Temple's inequality for the Ising model in a tilted field on a tetrahedron

The bonds ⟨ij⟩ are 1–2, 1–3, 1–4, 2–3, 2–4, 3–4. With Pauli matrices, H = Σ J ZᵢZⱼ − Σ h Xᵢ − Σ b Zᵢ. Enclose the lowest eigenvalue E₀ for
  (a) J = −2; h = 1; b = 1
  (b) J = −1; h = 4; b = 3
  (c) J = 1; h = 2; b = 3

Bounds on energies and overlaps are rounded outwards (lower ones down, upper ones up). Percentages come from the rounded numbers as printed.

(a) No off-diagonal element is positive, so by Perron–Frobenius some ground state is nonnegative and has every symmetry. Up to the site permutations (1 2 3 4) and (1 2), the amplitudes (with their weights) are ψ₁ on ↑↑↑↑ (1), ψ₂ on ↓↑↑↑ (4), ψ₃ on ↓↓↑↑ (6), ψ₄ on ↓↓↓↑ (4), ψ₅ on ↓↓↓↓ (1). The weight w counts the configurations that share an amplitude. H is symmetric for the squared norm Σ wψ², and ⟨H⟩ = Σ wψ(Hψ)/Σ wψ². On the amplitudes, H acts as
  (Hψ)₁ = −16ψ₁ − 4ψ₂
  (Hψ)₂ = −ψ₁ − 2ψ₂ − 3ψ₃
  (Hψ)₃ = −2ψ₂ + 4ψ₃ − 2ψ₄
  (Hψ)₄ = −3ψ₃ + 2ψ₄ − ψ₅
  (Hψ)₅ = −4ψ₄ − 8ψ₅

Delete row and column 1. What is left maps (1, 1, 1, 5) to (−5, 0, −6, −44), so none of its levels is below the smallest entry-by-entry ratio of the second vector to the first (Barta). By interlacing, the second level of these equations is at least β = −44/5. Then ⟨(H − E₀)(H − β)⟩ ≥ 0 gives E₀ ≥ ⟨H⟩ − σ²/(β − ⟨H⟩), for a state of variance σ² with ⟨H⟩ < β (Temple), while E₀ ≤ ⟨H⟩.

ψ = (1, 0, 0, 0, 0) has Hψ = (−16, −1, 0, 0, 0), and
  ⟨ψ|ψ⟩ = 1
  ⟨ψ|Hψ⟩ = −16
  ⟨Hψ|Hψ⟩ = 256 + 4 = 260
So ⟨H⟩ = −16/1 = −16 and σ² = 260/1 − (16/1)² = 4. In terms of the three sums, Temple's bound is (β⟨ψ|Hψ⟩ − ⟨Hψ|Hψ⟩)/(β⟨ψ|ψ⟩ − ⟨ψ|Hψ⟩), so E₀ ≥ [−(44/5)·(−16) − 260]/[−44/5 + 16] = −149/9 ≥ −16.5556.

ψ = (14, 1, 0, 0, 0) has Hψ = (−228, −16, −2, 0, 0), and
  ⟨ψ|ψ⟩ = 196 + 4 = 200
  ⟨ψ|Hψ⟩ = −3192 − 64 = −3256
  ⟨Hψ|Hψ⟩ = 51984 + 1024 + 24 = 53032
So ⟨H⟩ = −3256/200 = −16.28 and σ² = 53032/200 − (3256/200)² = 0.1216. Then E₀ ≥ [−(44/5)·(−3256) − 53032]/[−(44/5)·200 + 3256] ≥ −16.2963. This state's squared overlap with the ground state is at least (β − ⟨H⟩)/(β − E₀) (Eckart), and so by the lower bound at least 0.997.

Hence −16.2963 ≤ E₀ ≤ −16.28, a gap of 5.8% of the trial energy's depth below the best unsymmetrized configuration (at −16). Numerically (uncertified) E₀ ≈ −16.2860, so the lower bound has 63% of the slack.

(b) Now
  (Hψ)₁ = −18ψ₁ − 16ψ₂
  (Hψ)₂ = −4ψ₁ − 6ψ₂ − 12ψ₃
  (Hψ)₃ = −8ψ₂ + 2ψ₃ − 8ψ₄
  (Hψ)₄ = −12ψ₃ + 6ψ₄ − 4ψ₅
  (Hψ)₅ = −16ψ₄ + 6ψ₅

Delete row and column 1. What is left maps (5, 4, 3, 3) to (−78, −56, −42, −30), so β = −78/5.

ψ = (4, 1, 0, 0, 0) has Hψ = (−88, −22, −8, 0, 0), and
  ⟨ψ|ψ⟩ = 16 + 4 = 20
  ⟨ψ|Hψ⟩ = −352 − 88 = −440
  ⟨Hψ|Hψ⟩ = 7744 + 1936 + 384 = 10064
So ⟨H⟩ = −440/20 = −22 and σ² = 10064/20 − (440/20)² = 19.2. Then E₀ ≥ [−(78/5)·(−440) − 10064]/[−(78/5)·20 + 440] = −25.

ψ = (16, 5, 2, 1, 0) has Hψ = (−368, −118, −44, −18, −16), and
  ⟨ψ|ψ⟩ = 256 + 100 + 24 + 4 = 384
  ⟨ψ|Hψ⟩ = −5888 − 2360 − 528 − 72 = −8848
  ⟨Hψ|Hψ⟩ = 135424 + 55696 + 11616 + 1296 + 256 = 204288
So ⟨H⟩ = −8848/384 = −553/24 ≤ −23.0416 and σ² = 204288/384 − (8848/384)² ≈ 1.0816. Then E₀ ≥ [−(78/5)·(−8848) − 204288]/[−(78/5)·384 + 8848] ≥ −23.1871. This state's squared overlap with the ground state is at least 0.980.

Hence −23.1871 ≤ E₀ ≤ −23.0416, a gap of 2.9% of the trial energy's depth below the best unsymmetrized configuration (at −18). Numerically E₀ ≈ −23.0751, so the lower bound has 77% of the slack.

(c) Now
  (Hψ)₁ = −6ψ₁ − 8ψ₂
  (Hψ)₂ = −2ψ₁ − 6ψ₂ − 6ψ₃
  (Hψ)₃ = −4ψ₂ − 2ψ₃ − 4ψ₄
  (Hψ)₄ = −6ψ₃ + 6ψ₄ − 2ψ₅
  (Hψ)₅ = −8ψ₄ + 18ψ₅

Delete row and column 2. What is left maps (1, 3, 2, 1) to (−6, −14, −8, 2), so β = −6.

ψ = (3, 2, 1, 0, 0) has Hψ = (−34, −24, −10, −6, 0), and
  ⟨ψ|ψ⟩ = 9 + 16 + 6 = 31
  ⟨ψ|Hψ⟩ = −102 − 192 − 60 = −354
  ⟨Hψ|Hψ⟩ = 1156 + 2304 + 600 + 144 = 4204
So ⟨H⟩ = −354/31 ≤ −11.4193 and σ² = 4204/31 − (354/31)² ≈ 5.2112. Then E₀ ≥ [−6·(−354) − 4204]/[−6·31 + 354] = −260/21 ≥ −12.3810.

ψ = (8, 6, 3, 1, 0) has Hψ = (−96, −70, −34, −12, −8), and
  ⟨ψ|ψ⟩ = 64 + 144 + 54 + 4 = 266
  ⟨ψ|Hψ⟩ = −768 − 1680 − 612 − 48 = −3108
  ⟨Hψ|Hψ⟩ = 9216 + 19600 + 6936 + 576 + 64 = 36392
So ⟨H⟩ = −3108/266 = −222/19 ≤ −11.6842 and σ² = 36392/266 − (3108/266)² ≈ 0.2913. Then E₀ ≥ [−6·(−3108) − 36392]/[−6·266 + 3108] = −2218/189 ≥ −11.7355. This state's squared overlap with the ground state is at least 0.991.

Hence −11.7355 ≤ E₀ ≤ −11.6842, a gap of 0.90% of the trial energy's depth below the best unsymmetrized configuration (at −6). Numerically E₀ ≈ −11.6990, so the lower bound has 71% of the slack.